Casimir bounds for a Heisenberg magnet on a pentagonal prism

Site i has spin sᵢ and spin vector Sᵢ (ħ = 1). Enclose the lowest eigenvalue E₀ of
  (a) H = S₁·S₂ + S₁·S₅ + S₁·S₆ + S₂·S₃ + S₂·S₇ + S₃·S₄ + S₃·S₈ + S₄·S₅ + S₄·S₉ + S₅·S₁₀ + S₆·S₇ + S₆·S₁₀ + S₇·S₈ + S₈·S₉ + S₉·S₁₀, with all spins 5/2
  (b) H = 2S₁·S₂ + S₁·S₅ + 2S₁·S₆ + 3S₂·S₃ + 3S₂·S₇ + 2S₃·S₄ + 2S₃·S₈ + 2S₄·S₅ + 2S₄·S₉ + 2S₅·S₁₀ + 2S₆·S₇ + 2S₆·S₁₀ + 2S₇·S₈ + 3S₈·S₉ + 2S₉·S₁₀, with all spins 1

Bounds are rounded outwards (lower ones down, upper ones up). Percentages come from the rounded numbers as printed.

(a) Giving each term its own lowest eigenvalue, E₀ ≥ −525/4. Larger blocks can do better, and the addition of angular momenta solves some of them.

If the spins of two groups of sites add up to p ≥ q, the scalar product of their spin vectors is at least −q(p + 1). Allowing stars (a site with some of its neighbours), write H as the sum of the left sides in
  (1/2)S₁·(S₂ + S₅ + S₆) ≥ −(1/2)·(5/2)·(17/2) = −85/8
  (1/2)S₂·(S₁ + S₃ + S₇) ≥ −85/8
  (1/2)S₃·(S₂ + S₄ + S₈) ≥ −85/8
  (1/2)S₄·(S₃ + S₅ + S₉) ≥ −85/8
  (1/2)S₅·(S₁ + S₄ + S₁₀) ≥ −85/8
  (1/2)S₆·(S₁ + S₇ + S₁₀) ≥ −85/8
  (1/2)S₇·(S₂ + S₆ + S₈) ≥ −85/8
  (1/2)S₈·(S₃ + S₇ + S₉) ≥ −85/8
  (1/2)S₉·(S₄ + S₈ + S₁₀) ≥ −85/8
  (1/2)S₁₀·(S₅ + S₆ + S₉) ≥ −85/8
The shared terms add up: 1/2 + 1/2 = 1 for S₁·S₂, S₁·S₅, S₁·S₆, S₂·S₃, S₂·S₇, S₃·S₄, S₃·S₈, S₄·S₅, S₄·S₉, S₅·S₁₀, S₆·S₇, S₆·S₁₀, S₇·S₈, S₈·S₉, S₉·S₁₀. So E₀ ≥ −425/4 = −106.25. Allowing bipartite blocks (two groups with every bond between them) gains nothing.

For an upper bound, take coherent spins in a plane, with sites 1 to 10 at 0°, 150°, 300°, 90°, 240°, 180°, 330°, 120°, 270°, 60°. Each bond gives its coupling times sᵢsⱼ times a cosine. Leaving out any zeros, ⟨H⟩ = (25/4)·(−√3/2) + (25/4)·(−1/2) + (25/4)·(−1) + (25/4)·(−√3/2) + (25/4)·(−1) + (25/4)·(−√3/2) + (25/4)·(−1) + (25/4)·(−√3/2) + (25/4)·(−1) + (25/4)·(−1) + (25/4)·(−√3/2) + (25/4)·(−1/2) + (25/4)·(−√3/2) + (25/4)·(−√3/2) + (25/4)·(−√3/2) = −75/2 − 25√3 ≤ −80.8012.

Hence −106.25 ≤ E₀ ≤ −80.8012, a gap of 31% of the trial energy's depth below the spectrum's mean (at 0).

(b) Term by term, E₀ ≥ −64.

Allowing stars, write H as the sum of the left sides in
  S₁·S₆ ≥ −1·2 = −2
  S₈·S₉ ≥ −2
  2S₂·(S₁ + S₃ + S₇) ≥ −2·1·4 = −8
  S₃·(S₂ + S₄ + S₈) ≥ −1·4 = −4
  S₄·(S₃ + S₅ + S₉) ≥ −4
  S₅·(S₁ + S₄ + S₁₀) ≥ −4
  S₆·(S₁ + S₇ + S₁₀) ≥ −4
  S₇·(S₂ + S₆ + S₈) ≥ −4
  S₈·(S₃ + S₇ + S₉) ≥ −4
  S₉·(S₄ + S₈ + S₁₀) ≥ −4
  S₁₀·(S₅ + S₆ + S₉) ≥ −4
Here 1 + 1 = 2 for S₁·S₆, S₃·S₄, S₃·S₈, S₄·S₅, S₄·S₉, S₅·S₁₀, S₆·S₇, S₆·S₁₀, S₇·S₈, S₉·S₁₀; 1 + 1 + 1 = 3 for S₈·S₉; 2 + 1 = 3 for S₂·S₃, S₂·S₇. So E₀ ≥ −44. Allowing bipartite blocks gains nothing.

For an upper bound, take the state with
  S₁ + S₇ (spin 2) and S₂ + S₆ (spin 2) coupled to spin 0, with scalar product −6
  S₄ + S₈ + S₁₀ (spin 3) and S₃ + S₅ + S₉ (spin 3) coupled to spin 0, with scalar product −12
In a group of sites at its largest spin p, Sᵢ acts as sᵢ/p times the group's spin, and an inner bond gives sᵢsⱼ. A bond between separate factors of the state gives ⟨Sᵢᶻ⟩⟨Sⱼᶻ⟩. This gives ⟨H⟩ = 2·(−3/2) + 2·(−3/2) + 3·(−3/2) + 2·(−4/3) + 2·(−4/3) + 2·(−4/3) + 2·(−4/3) + 2·(−4/3) + 2·(−3/2) + 3·(−4/3) + 2·(−4/3) = −67/2 = −33.5.

Hence −44 ≤ E₀ ≤ −33.5, a gap of 31% of the trial energy's depth below the spectrum's mean (at 0).